Whole electrons as constraints: HMgGeH₃ as the Mg–Ge bond stretches, (4e, 6o)

The model geometry is C3v, with these bond lengths in Å: Mg–Ge 2.59; Mg–H1 1.72; Ge–H2, Ge–H3, Ge–H4 1.55. Angles: Ge–Mg–H1 180°, H2–Ge–Mg 114°. From there Mg–Ge is set to r = 2.59, 5.2, 6.5 and 8.3 Å, the pieces moving rigidly. At each point H is the Coulomb Hamiltonian of 4 electrons in the 6 active orbitals of a ¹A′ CASSCF/cc-pVDZ solution, with 22 inner orbitals (16 a′, 6 a″) kept full. This finite model is defined by its integrals in double precision, and its lower bounds say nothing about the continuum.

The active orbitals are rotated to diagonalize their Löwdin population on one side of the bond, A (Mg and H1), assigned to A if that exceeds ½, and made natural within each side. At 8.3 Å, A has orbitals 1, 2, 3, 4 and 5 of these (Cs labels), where outer means beyond the valence shells:
1 (a′): σ(Mg–H1); H1 1s 67%, Mg 3s 28%
2 (a′): on Mg; Mg 3s 59%, Mg 3p 27%
3 (a′): σ*(Mg–H1); Mg 3p 64%, H1 1s 19%
4 (a′): outer
5 (a″): outer
6 (a′): on Ge; Ge 4p 75%, Ge 4s 18%

E(r) is H's lowest singlet eigenvalue, in millihartree (mEh) from −2277.280 hartree, and the stretching energy is E(8.3 Å) − E(2.59 Å). Do the density-matrix lower bounds share out fractions of an electron, and what does it buy to forbid that?

Energy bounds are rounded outwards (lower ones down, upper ones up). The gaps and percentages that follow come from the printed numbers, and are rounded up where marked ≤.

⟨H⟩ is linear in the one- and two-electron density matrices (the moments), so its minimum under conditions that every state obeys is a lower bound, here certified in interval arithmetic. The minimizing moments are called the optimum. With annihilators a, occupations n = a†a and their total N, ⟨B†B⟩ ≥ 0 for any linear combination B of monomials aa (D), a†a† (Q) or a†a (G). For aaa (T1) or a†aa (T2), the three-electron terms cancel in ⟨B†B + BB†⟩ ≥ 0. The moments are spin-invariant, and obey the sum rules ⟨X(N − 4)⟩ = ⟨XS_z⟩ = 0 for X = 1 or a†a.

A count K, meaning a sum of occupations with integer coefficients, has integer eigenvalues, so ⟨(K − j)(K − j − 1)⟩ ≥ 0 for every whole j. This cut is linear in the moments. It says that if ⟨K⟩ has the fractional part f, then K's variance is at least f(1 − f), where G only asks for 0.

Full CI gives a numerically exact trial state Ψ, and a stretching energy of 76.888 mEh. Each lower bound below is followed by its gap to the trial energy, as a share of that. N_A counts the active electrons on A, and is listed by its mean and variance (rounded and uncertified).
r | E ≤ | N_A in Ψ | E ≥ by DQG | its N_A | E ≥ by DQG+T1+T2 | its N_A
2.59 Å | 0.331 | 2.902, 0.407 | 0.126 (0.27%) | 2.902, 0.407 | 0.330 (≤ 0.0014%) | 2.902, 0.407
5.2 Å | 73.955 | 2.994, 0.033 | 73.281 (0.88%) | 2.994, 0.034 | 73.954 (≤ 0.0014%) | 2.994, 0.033
6.5 Å | 76.958 | 3.000, 0.002 | 76.365 (0.77%) | 3.000, 0.003 | 76.957 (≤ 0.0014%) | 3.000, 0.002
8.3 Å | 77.219 | 3.000, 0.000 | 76.646 (0.75%) | 3.000, 0.000 | 77.218 (≤ 0.0014%) | 3.000, 0.000
At 8.3 Å neither optimum clearly breaks the cut for N_A, but other counts can still be too sharp.

At 8.3 Å, Ψ has the leading weights |210001⟩ 0.978, |012001⟩ 0.0088, |010201⟩ 0.0031, |021001⟩ 0.0029 (digits are occupations), and the mean occupations 1.96, 1.00, 0.03, 0.01, 0.01, 1.00. The DQG optimum has 1.96, 1.00, 0.03, 0.01, 0.01, 1.00. A search over coefficients 0 and ±1 now adds, at first one at a time, cuts that are violated by over 0.001 (n with no arrow counts both spins). Each line describes the optimum under the cuts above it, only the first few are shown, and a sum marked ≈ was taken before rounding. From DQG, each line's cut is the best of up to six tried.

From DQG, where E ≥ 76.646:
K = n₂↑ + n₃↑ + n₄↓ + n₅↓ + n₆↑ − n₂↓ − n₃↓ − n₄↑ − n₅↑ has the mean 0.5000 and the variance 0.2455, below 0.5000×0.5000 = 0.2500 (in Ψ, 0.5000 and 0.2514). Imposing ⟨K(K − 1)⟩ ≥ 0 gives E ≥ 76.670, with 4.2% of the gap closed.

At 5.2 Å, the orbitals are 1 [σ(Mg–H1), a′], 2 [on Mg, a′], 3 [σ*(Mg–H1), a′], 4 [outer, a′], 5 [outer, a″] and 6 [on Ge, a′], with the first 5 on A. Ψ has the leading weights |210001⟩ 0.945, |200002⟩ 0.019, |220000⟩ 0.012, |012001⟩ 0.0089, and the mean occupations 1.96, 0.99, 0.03, 0.01, 0.01, 1.01. The DQG optimum has 1.96, 0.99, 0.03, 0.01, 0.01, 1.01.

From DQG, where E ≥ 73.281:
K = n₂↑ + n₃↑ + n₅↓ + n₆↑ − n₂↓ − n₃↓ − n₅↑ has the mean 0.5032 and the variance 0.2477, below 0.5032×0.4968 = 0.2500 (in Ψ, 0.5030 and 0.2511). Imposing ⟨K(K − 1)⟩ ≥ 0 gives E ≥ 73.296, with 2.2% of the gap closed.

The lower bounds after up to 12 such cuts each, with the share of each gap that the cut for N_A alone closes, and that all of them close (– if the search found none violated by over 0.001 at the start, or there was no gap):
r | DQG and cuts | N_A alone | all cuts | DQG+T1+T2 and cuts | N_A alone | all cuts
2.59 Å | 0.126 (0.27%) | – | – | 0.330 (≤ 0.0014%) | – | –
5.2 Å | 73.296 (0.86%) | – | 2.2% | 73.954 (≤ 0.0014%) | – | –
6.5 Å | 76.390 (0.74%) | – | 4.2% | 76.957 (≤ 0.0014%) | – | –
8.3 Å | 76.670 (0.71%) | – | 4.2% | 77.218 (≤ 0.0014%) | – | –

At 8.3 Å, DQG with cuts (1.2 s, the whole search included) is still looser than DQG+T1+T2 without (1.3 s). In this orbital space the stretching energy is at least 76.646 − 0.331 = 76.315 mEh by DQG, and at least 77.218 − 0.331 = 76.887 by DQG+T1+T2.